Handy–Bessis bounds for the potential 2r − r² + 2r⁴ (three dimensions, ℓ = 3)

A particle in three dimensions has H = ½p² + V(r), with V = 2r − r² + 2r⁴ and ħ = m = 1. Its angular momentum is ℓ = 3. Bound the lowest level of this sector, E₀.

Bounds, including derived ones, are rounded outwards (lower ones down, upper ones up). Widths and widening factors come from the printed numbers.

The reduced radial function u obeys −0.5u″ + Uu = Eu, with U = 6r⁻² + 2r − r² + 2r⁴, and vanishes at the origin like r⁴. The lowest state has no node, so μₜ = ∫rᵗ Gu dr, with G = r⁴, are the moments of a positive measure. For a test function Gh, (H − E)Gh = GR with
  R = −0.5h″ − 4r⁻¹h′ + (2r⁴ − r² + 2r − E)h.
At E = E₀, ∫GRu dr = 0. Taking h = rᵗ gives
  2μₜ₊₄ − μₜ₊₂ + 2μₜ₊₁ − Eμₜ − 0.5t(t + 7)μₜ₋₂ = 0
With μ₀ = 1, in terms of E, μ₁, μ₋₁, μ₂ and μ₃,
  μ₄ = 0.5E − μ₁ + 0.5μ₂
  μ₅ = 0.5Eμ₁ + 2μ₋₁ − μ₂ + 0.5μ₃
  μ₆ = 4.5 + 0.25E − 0.5μ₁ + 0.25μ₂ + 0.5Eμ₂ − μ₃
  μ₇ = −0.5E + 8.5μ₁ + 0.25Eμ₁ + μ₋₁ − μ₂ + 0.25μ₃ + 0.5Eμ₃

Their Hankel matrix must be positive, also when weighted by r⁻¹. For instance,
  μ₂μ₄ − μ₃² = 0.5Eμ₂ − μ₁μ₂ + 0.5μ₂² − μ₃² ≥ 0
  μ₃μ₅ − μ₄² = −0.25E² + Eμ₁ − 0.5Eμ₂ − μ₁² + μ₁μ₂ + 0.5Eμ₁μ₃ − 0.25μ₂² − μ₂μ₃ + 0.5μ₃² + 2μ₃μ₋₁ ≥ 0
Where that fails, some h has R > 0, which the integral above forbids at E₀. At E = 12,
  h = r⁴ − 9r³ + 30.2r² − 44.8r + 24.85
  h′ = 4r³ − 27r² + 60.4r − 44.8
  h″ = 12r² − 54r + 60.4
  R = 2r⁸ − 18r⁷ + 59.4r⁶ − 78.6r⁵ − 10.5r⁴ + 213.2r³ − 498.85r² + 722.3r − 570 + 179.2r⁻¹
R is positive for r > 0, with minimum 0.053 at r ≈ 1.06. As h > 0 too, the local energy E + R/h exceeds E, and E₀ > 12 (Barta).
At E = 12.9,
  h = r⁶ − 10.5r⁵ + 44.4r⁴ − 94.8r³ + 103.04r² − 47.296r + 2.435
  h′ = 6r⁵ − 52.5r⁴ + 177.6r³ − 284.4r² + 206.08r − 47.296
  h″ = 30r⁴ − 210r³ + 532.8r² − 568.8r + 206.08
  R = 2r¹⁰ − 21r⁹ + 87.8r⁸ − 177.1r⁷ + 127.78r⁶ + 224.458r⁵ − 899.53r⁴ + 1791.296r³ − 2403.043r² + 2036.9884r − 958.7715 + 189.184r⁻¹
R is positive for r > 0, with minimum 0.0053 at r ≈ 1.32. Here h changes sign at r ≈ 0.0586 and 1.96. Kept only where h < 0, so that hR < 0, the test function is a trial state of energy below E, so E₀ < 12.9.
The table has the best bounds found as more moments are used, each with an exactly checked h. Diagonalization guides the search for E. The interval's width is relative to the first excitation energy in this sector, E₁ − E₀ ≈ 8.24.

moments up to | matrix size | E₀ | width | seconds
r⁴ | 3 | ≥ −0.1 | — | 0.06
r⁶ | 4 | ≥ 10.1 | — | 0.07
r⁸ | 5 | [12.1, 18.0] | 0.72 | 0.1
r¹⁰ | 6 | [12.39, 12.88] | 0.059 | 0.1
r¹² | 7 | [12.753, 12.88] | 0.015 | 0.1
r¹⁴ | 8 | [12.755, 12.7772] | 0.0027 | 0.1
r¹⁶ | 9 | [12.7712, 12.7754] | 5.1×10⁻⁴ | 0.2
r²⁰ | 11 | [12.77237, 12.77252] | 1.8×10⁻⁵ | 0.3
r²⁴ | 13 | [12.7724341, 12.7724386] | 5.5×10⁻⁷ | 0.4
r²⁸ | 15 | [12.77243643, 12.77243657] | 1.7×10⁻⁸ | 0.5

With moments up to r¹⁰: leaving out the matrix weighted by r⁻¹ widens the interval to [4.3, 21.8], by a factor of 36. Any positive factor may multiply both the measure and the test function, which changes the recursion. With moments up to r¹⁰, and factors scaled to the diagonalized state's size:

factor | E₀ | width
exp(−2r) | [12.69, 13.05] | 0.044
exp(−4r) | [12.56, 12.87] | 0.038
exp(−10r) | [12.50, 14.4] | 0.23
exp(−0.7r²) | [12.757, 12.86] | 0.013
exp(−2r²) | [12.766, 12.788] | 0.0027
exp(−4r²) | [−14.9, 13.8] | 3.5

With the factor exp(−2r²),
  R = −0.5h″ + (4r − 4r⁻¹)h′ + (2r⁴ − 9r² + 2r + 18 − E)h
  2μₜ₊₄ − 9μₜ₊₂ + 2μₜ₊₁ + [2(2t + 9) − E]μₜ − 0.5t(t + 7)μₜ₋₂ = 0
At E = 12.6,
  h = r⁴ − 10r³ + 30r² − 20r + 16
  h′ = 4r³ − 30r² + 60r − 20
  h″ = 12r² − 60r + 60
  R = 2r⁸ − 20r⁷ + 51r⁶ + 52r⁵ − 236.6r⁴ + 66r³ + 196r² − 6r − 183.6 + 80r⁻¹
R is positive for r > 0, with minimum 0.14 at r ≈ 1.22. Also h > 0, so E₀ > 12.6.
At E = 12.795,
  h = r⁴ − 3r³ + 2.57r² − 1.73r − 0.82
  h′ = 4r³ − 9r² + 5.14r − 1.73
  h″ = 12r² − 18r + 5.14
  R = 2r⁸ − 6r⁷ − 3.86r⁶ + 25.54r⁵ − 9.565r⁴ − 30.905r³ + 15.85685r² + 27.43535r − 27.3981 + 6.92r⁻¹
R is positive for r > 0, with minimum 0.0079 at r ≈ 1.13. Here h changes sign at r ≈ 2.27, so E₀ < 12.795.

moments up to | E₀ with this factor | width | seconds
r⁴ | ≥ 10.8 | — | 0.05
r⁶ | [12.48, 14.0] | 0.18 | 0.06
r⁸ | [12.63, 12.789] | 0.019 | 0.09
r¹⁰ | [12.766, 12.788] | 0.0027 | 0.09
r¹² | [12.7715, 12.7741] | 3.2×10⁻⁴ | 0.1
r¹⁴ | [12.77218, 12.772473] | 3.6×10⁻⁵ | 0.1
r¹⁶ | [12.7724323, 12.772466] | 4.1×10⁻⁶ | 0.2
r²⁰ | [12.77243622, 12.77243667] | 5.5×10⁻⁸ | 0.3

Together, these bounds put E₀ in [12.77243643, 12.77243657]. E₀ is concave in the coefficient of r⁴ in V, with slope ⟨r⁴⟩. The same method gives E₀ ≥ 12.5683119 at 1.9 and E₀ ≥ 12.9695997 at 2.1. The chords to E₀ ≤ 12.77243657 at 2 put ⟨r⁴⟩ in [1.971, 2.042], and diagonalization gives 2.005.

Let E* be the lowest level for ℓ = 4. With test functions r⁵ exp(−2r²) h,
  R = −0.5h″ + (4r − 5r⁻¹)h′ + (2r⁴ − 9r² + 2r + 22 − E)h
  2μₜ₊₄ − 9μₜ₊₂ + 2μₜ₊₁ + [2(2t + 11) − E]μₜ − 0.5t(t + 9)μₜ₋₂ = 0
  μ₄ = −11 + 0.5E − μ₁ + 4.5μ₂
  μ₅ = −13μ₁ + 0.5Eμ₁ + 2.5μ₋₁ − μ₂ + 4.5μ₃
  μ₆ = −44 + 2.25E − 4.5μ₁ + 5.25μ₂ + 0.5Eμ₂ − μ₃
At E = 16,
  h = r⁴ − 8r³ + 20r² − 14r + 9.4
  h′ = 4r³ − 24r² + 40r − 14
  h″ = 12r² − 48r + 40
  R = 2r⁸ − 16r⁷ + 31r⁶ + 46r⁵ − 155.2r⁴ + 22r³ + 141.4r² + 22.8r − 163.6 + 70r⁻¹
R is positive for r > 0, with minimum 0.16 at r ≈ 1.24. Also h > 0, so E* > 16.
At E = 16.26,
  h = r⁴ − 2.6r³ + 1.6r² − 1.1r − 1.38
  h′ = 4r³ − 7.8r² + 3.2r − 1.1
  h″ = 12r² − 15.6r + 3.2
  R = 2r⁸ − 5.2r⁷ − 5.8r⁶ + 23.2r⁵ − 0.62r⁴ − 33.024r³ + 6.204r² + 33.326r − 25.5212 + 5.5r⁻¹
R is positive for r > 0, with minimum 0.013 at r ≈ 1.19. Here h changes sign at r ≈ 2.23, so E* < 16.26.
Moments up to r²⁰ put E* in [16.22293153, 16.22293197], and E* − E₀ in [3.45049496, 3.45049554].